Ground-state bootstrap of a loop of five Josephson junctions

Superconducting islands 1, 2, 3 and 4 and the ground, 0, are joined by the junctions 1–2 (area 0.75), 1–3, 2–4 (area 0.5, flux phase π), 3–0 (area 2) and 4–0. A junction of the default area, 1, has capacitance C and Josephson energy 15, in units of e²/2C. A further capacitance 0.5C joins 1–4. H = 4nᵀc⁻¹n + V, where c is the capacitance matrix in units of C, nⱼ = −i ∂/∂φⱼ counts Cooper pairs, with no cut-off, and
  V = −30 cos φ₃ − 15 cos φ₄ − 15 cos(φ₁ − φ₃) − 11.25 cos(φ₁ − φ₂) + 7.5 cos(φ₂ − φ₄).
Bound the ground energy E₀ on both sides.

Bounds, including derived ones, are rounded outwards (lower ones down, upper ones up). Gaps and growth factors come from the printed numbers.

Here c = [2.25, −0.75, −1, −0.5; −0.75, 1.25, 0, −0.5; −1, 0, 3, 0; −0.5, −0.5, 0, 2], so the charging energy is (54n₁² + 84n₁n₂ + 36n₁n₃ + 48n₁n₄ + 86n₂² + 28n₂n₃ + 64n₂n₄ + 26n₃² + 16n₃n₄ + 44n₄²)/15. The ground state is invariant under (φ₁, φ₂, φ₃, φ₄) → (−φ₁, −φ₂, −φ₃, −φ₄). For an angle θ, write i[H, θ] = 2κm with [θ, m] = i, and V′ = i[m, V]. The stationarity of m sin tθ is the recursion 2κt⟨m cos tθ m⟩ = ⟨V′ sin tθ⟩ − ½κt³⟨cos tθ⟩. For instance, at t = 1:
  θ = φ₁ − φ₃: κ = 44/15, m = (9n₁ + 7n₂ − 2n₃ + 4n₄)/11, V′ = (−120 sin φ₃ + 120 sin φ₄ + 330 sin(φ₁ − φ₃) + 45 sin(φ₁ − φ₂) − 45 sin(φ₂ − φ₄))/22
    ⟨m cos θ m⟩ = (4950 + 1800⟨cos φ₁⟩ − 968⟨cos(φ₁ − φ₃)⟩ + 675⟨cos(φ₂ − φ₃)⟩ − 1800⟨cos(φ₁ − φ₃ + φ₄)⟩ + 1800⟨cos(φ₁ − φ₃ − φ₄)⟩ − 1800⟨cos(φ₁ − 2φ₃)⟩ − 4950⟨cos(2φ₁ − 2φ₃)⟩ − 675⟨cos(2φ₁ − φ₂ − φ₃)⟩ + 675⟨cos(φ₁ + φ₂ − φ₃ − φ₄)⟩ − 675⟨cos(φ₁ − φ₂ − φ₃ + φ₄)⟩)/3872
  θ = φ₁ − φ₂: κ = 56/15, m = (3n₁ − 11n₂ + n₃ − 2n₄)/14, V′ = (60 sin φ₃ − 60 sin φ₄ + 60 sin(φ₁ − φ₃) + 315 sin(φ₁ − φ₂) + 135 sin(φ₂ − φ₄))/28
    ⟨m cos θ m⟩ = (4725 − 2025⟨cos(φ₁ − φ₄)⟩ − 1568⟨cos(φ₁ − φ₂)⟩ + 900⟨cos(φ₂ − φ₃)⟩ − 900⟨cos(φ₁ − φ₂ + φ₃)⟩ + 900⟨cos(φ₁ − φ₂ + φ₄)⟩ − 900⟨cos(φ₁ − φ₂ − φ₄)⟩ + 900⟨cos(φ₁ − φ₂ − φ₃)⟩ − 900⟨cos(2φ₁ − φ₂ − φ₃)⟩ − 4725⟨cos(2φ₁ − 2φ₂)⟩ + 2025⟨cos(φ₁ − 2φ₂ + φ₄)⟩)/6272

For a real periodic F, H is the local energy ε = (H exp F)/exp F plus a positive form in the operators ∂ⱼ − ∂ⱼF. Take
  F = 2.6 cos φ₃ + 1.3 cos φ₄ + 1.3 cos(φ₁ − φ₃) + cos(φ₁ − φ₂) − 0.6 cos(φ₂ − φ₄)
  ∂₁F = −1.3 sin(φ₁ − φ₃) − sin(φ₁ − φ₂)
  ∂₂F = sin(φ₁ − φ₂) + 0.6 sin(φ₂ − φ₄)
  ∂₃F = −2.6 sin φ₃ + 1.3 sin(φ₁ − φ₃)
  ∂₄F = −1.3 sin φ₄ − 0.6 sin(φ₂ − φ₄)
  ε = (−20212 − 2704 cos φ₁ + 936 cos φ₂ − 38240 cos φ₃ − 16780 cos φ₄ + 2160 cos(φ₁ − φ₄) − 16780 cos(φ₁ − φ₃) − 11275 cos(φ₁ − φ₂) + 7290 cos(φ₂ − φ₄) − 1040 cos(φ₂ − φ₃) + 8788 cos 2φ₃ + 2704 cos(φ₃ + φ₄) − 2704 cos(φ₃ − φ₄) + 3718 cos 2φ₄ + 2704 cos(φ₁ − φ₃ + φ₄) − 2704 cos(φ₁ − φ₃ − φ₄) + 2704 cos(φ₁ − 2φ₃) + 1040 cos(φ₁ − φ₂ + φ₃) − 1040 cos(φ₁ − φ₂ + φ₄) + 1040 cos(φ₁ − φ₂ − φ₄) − 1040 cos(φ₁ − φ₂ − φ₃) − 936 cos(φ₂ + φ₃ − φ₄) − 936 cos(φ₂ − 2φ₄) + 936 cos(φ₂ − φ₃ − φ₄) + 3718 cos(2φ₁ − 2φ₃) + 1040 cos(2φ₁ − φ₂ − φ₃) + 2800 cos(2φ₁ − 2φ₂) − 936 cos(φ₁ + φ₂ − φ₃ − φ₄) + 936 cos(φ₁ − φ₂ − φ₃ + φ₄) − 2160 cos(φ₁ − 2φ₂ + φ₄) + 1188 cos(2φ₂ − 2φ₄))/1500
A sum of squares proves ε ≥ −52.6, so E₀ ≥ −52.6.

At level L, an operator O combines products of up to L of V's exponentials, and of up to L − 1 with one nⱼ. Every state has ⟨O†O⟩ ≥ 0, and the ground state is stationary and has ⟨O†[H, O]⟩ ≥ 0 too. The least and greatest ⟨H⟩ that they allow bound E₀, by exactly checked semidefinite duals. The gap is from the lower bound to the best trial energy, relative to the zero-point energy, E₀ − min V ≈ 16.7.

L | operators | lower, from ⟨O†O⟩ alone | lower | upper | gap | seconds
1 | 15 | −60.4 | −60.2 | none | 0.61 | 0.1
2 | 105 | −50.20 | −50.107 | −46.2 | 0.0026 | 130

Trial states give E₀ ≤ −45.8 (a product state) and E₀ ≤ −50.064 (all |nⱼ| ≤ 9). With constraints left out at level 2:

restriction | lower | distance from the best trial energy grows by
no exponential multiplies an nⱼ | −50.38 | ×7.3
only multiples of one term's angle | −50.43 | ×8.5
no new operator uses φ₂ − φ₄ | −50.19 | ×2.9

The constraints bound other means too. The last two columns are uncertified.

mean of | certified at level 2, with ⟨H⟩ ≤ the trial energy | an optimum of ⟨O†O⟩ ≥ 0 at level 1 | product state
cos(φ₁ − φ₂) | [0.619, 0.673] | 0.82 | 0.42
cos(φ₁ − φ₃) | [0.776, 0.794] | 0.86 | 0.73

With a flux phase of 0 on junction 2–4 instead, level 2 and a trial state put E₀ in [−58.9300, −58.9199], lower by at least 8.81. The harmonic approximation min V + ½Σω, with min V ≈ −66.783 and ω ≈ 6.68, 8.84, 10.28, 10.70, gives −48.533, which is provably too high.